One electron on the bare nuclei of C₂H₃FS (SMILES C=C(F)S)

The 7 nuclei of C₂H₃FS are fixed by this idealized Z-matrix, in bohr and degrees:
C1
C2 C1 2.5
F3 C2 2.55 C1 119
S4 C2 3.25 C1 123 F3 180
H5 C1 2.05 C2 120 F3 0
H6 C1 2.05 C2 122 F3 180
H7 S4 2.55 C2 97 C1 180
One nonrelativistic electron in ℝ³ has H = −½Δ − Σ Zᵢ/rᵢ in atomic units. We enclose the deepest levels of this ion, C₂H₃FS³⁹⁺.

Bounds are rounded outwards (lower ones down, upper ones up). Percentages come from the printed numbers.

Near a nucleus Z, the other 6 attract by Φ + U₁ + U₂ + …, where the multipole Uₗ has the angular mean square (Mₗrˡ)²/(2l+1), so M₁ is the field. Its 1s level should be near e = −Z²/2 − Φ. Distances are shown rounded, but all sums use them unrounded.
F3: Φ = 6/4.35 + 6/2.55 + 16/4.98 + 1/4.78 + 1/6.25 + 1/4.77 ≈ 7.521, so e ≈ −48.021. The fields, 0.92 from C2, 0.64 from S4, 0.32 from C1, 0.044 from H7 and 2 more, combine to M₁ = 1.80; M₂ = 0.480 and M₃ = 0.152.
S4: Φ = 6/5.07 + 6/3.25 + 9/4.98 + 1/6.95 + 1/5.45 + 1/2.55 ≈ 5.556, so e ≈ −133.556. The fields, 0.57 from C2, 0.36 from F3, 0.23 from C1, 0.15 from H7 and 2 more, combine to M₁ = 1.14; M₂ = 0.246 and M₃ = 0.072.

Cutting space into disjoint balls and their exterior, with Neumann conditions, lowers every level. For a nucleus alone in a ball of radius d, the slopes of hydrogen's regular s and p solutions at Zd give floors, in units of Z²: S (d = 1) has its first two levels above −0.501×256 and −0.126×256; F (d = 1.1) has its first two levels above −0.501×81 and −0.142×81; C (d = 0.7) has no level under −0.522×36; H (d = 0.6) has no level under −2.557. In S4's ball the others attract by at most Σ Z/(distance − 1) ≈ 6/4.07 + 6/2.25 + 9/3.98 + 1/5.95 + 1/4.45 + 1/1.55, which rounds up to 7.5. The exterior's potential is harmonic, so it is lowest on some ball's surface. For each ball, here are that attraction, the floors under its first two levels, and the floor under the potential on its surface.
ball | others | first | second | surface
C1 | 11.2 | −30.0 | – | −19.8
C2 | 15.4 | −34.2 | – | −24.0
F3 | 10.9 | −51.5 | −22.5 | −19.1
S4 | 7.5 | −135.8 | −39.8 | −23.5
H7 (the worst H) | 13.3 | −15.9 | – | −15.0
So at most 2 levels lie under ρ = −39.8, set by S4's second level, and the ground energy is at least −135.8, against −800 for the united atom. The balls tried give no ρ a full hartree above the 1s levels of C, so those aren't enclosed.

With that count, Temple's lower bound lies about σ²/(−39.8 − e) under the energy of a trial function with variance σ². A plain 1s has σ² ≈ M₁²/Z² + 9M₂²/2Z⁴ + 45M₃²/Z⁶. The factor 1 + Σ Uₗ(1/(lZ²) + r/((l+1)Z)), over l ≤ L, cancels those multipoles and gains about 9M₁²/4Z⁴ + 15M₂²/2Z⁶ + 525M₃²/8Z⁸.
F3: σ² ≈ 1.80²/81 + 0.480²/1458 + 0.152²/11810 ≈ 0.040, and with every remainder bounded it is at most 0.041, costing 0.041/8.22 = 0.0050. Polarizing gains 0.0011 + 3.3×10⁻⁶ + 3.5×10⁻⁸, and leaves σ² ≤ 0.00022, 1.3×10⁻⁵, 9.5×10⁻⁶ for L = 1, 2, 3.
S4: σ² ≈ 1.14²/256 + 0.246²/14564 + 0.072²/372827 ≈ 0.0051, and with every remainder bounded it is at most 0.0052, costing 0.0052/93.8 = 5.5×10⁻⁵. Polarizing gains 4.5×10⁻⁵ + 2.7×10⁻⁸ + 7.9×10⁻¹¹, and leaves σ² ≤ 4.5×10⁻⁶, 3.0×10⁻⁸, 1.5×10⁻⁸ for L = 1, 2, 3.

Lehmann's method treats the 2 functions together: if (H−λ)(H−ρ) is negative on the span of m of them, m levels lie between λ and ρ. Terms between sites are bounded by Cauchy–Schwarz. This and Ritz's upper bounds take 0.2 s of interval arithmetic. The table has each level's enclosure without polarization, its widths before rounding as L grows, and the best enclosure.
level | near | L=0 | widths at L=1, 2, 3 | best | width/Φ
1 | S4 | [−133.555811, −133.555755] | 5×10⁻⁸, 3×10⁻¹⁰, 1×10⁻¹⁰ | [−133.555800909, −133.555800907] | 4×10⁻⁸%
2 | F3 | [−48.0257, −48.0207] | 3×10⁻⁵, 1×10⁻⁶, 1×10⁻⁶ | [−48.021830, −48.021828] | 3×10⁻⁵%

To more digits F3's e is in [−48.0207098, −48.0207097], so level 2 lies between 0.00111 and 0.00113 below it. The balls' −135.8 was 1.7% too low.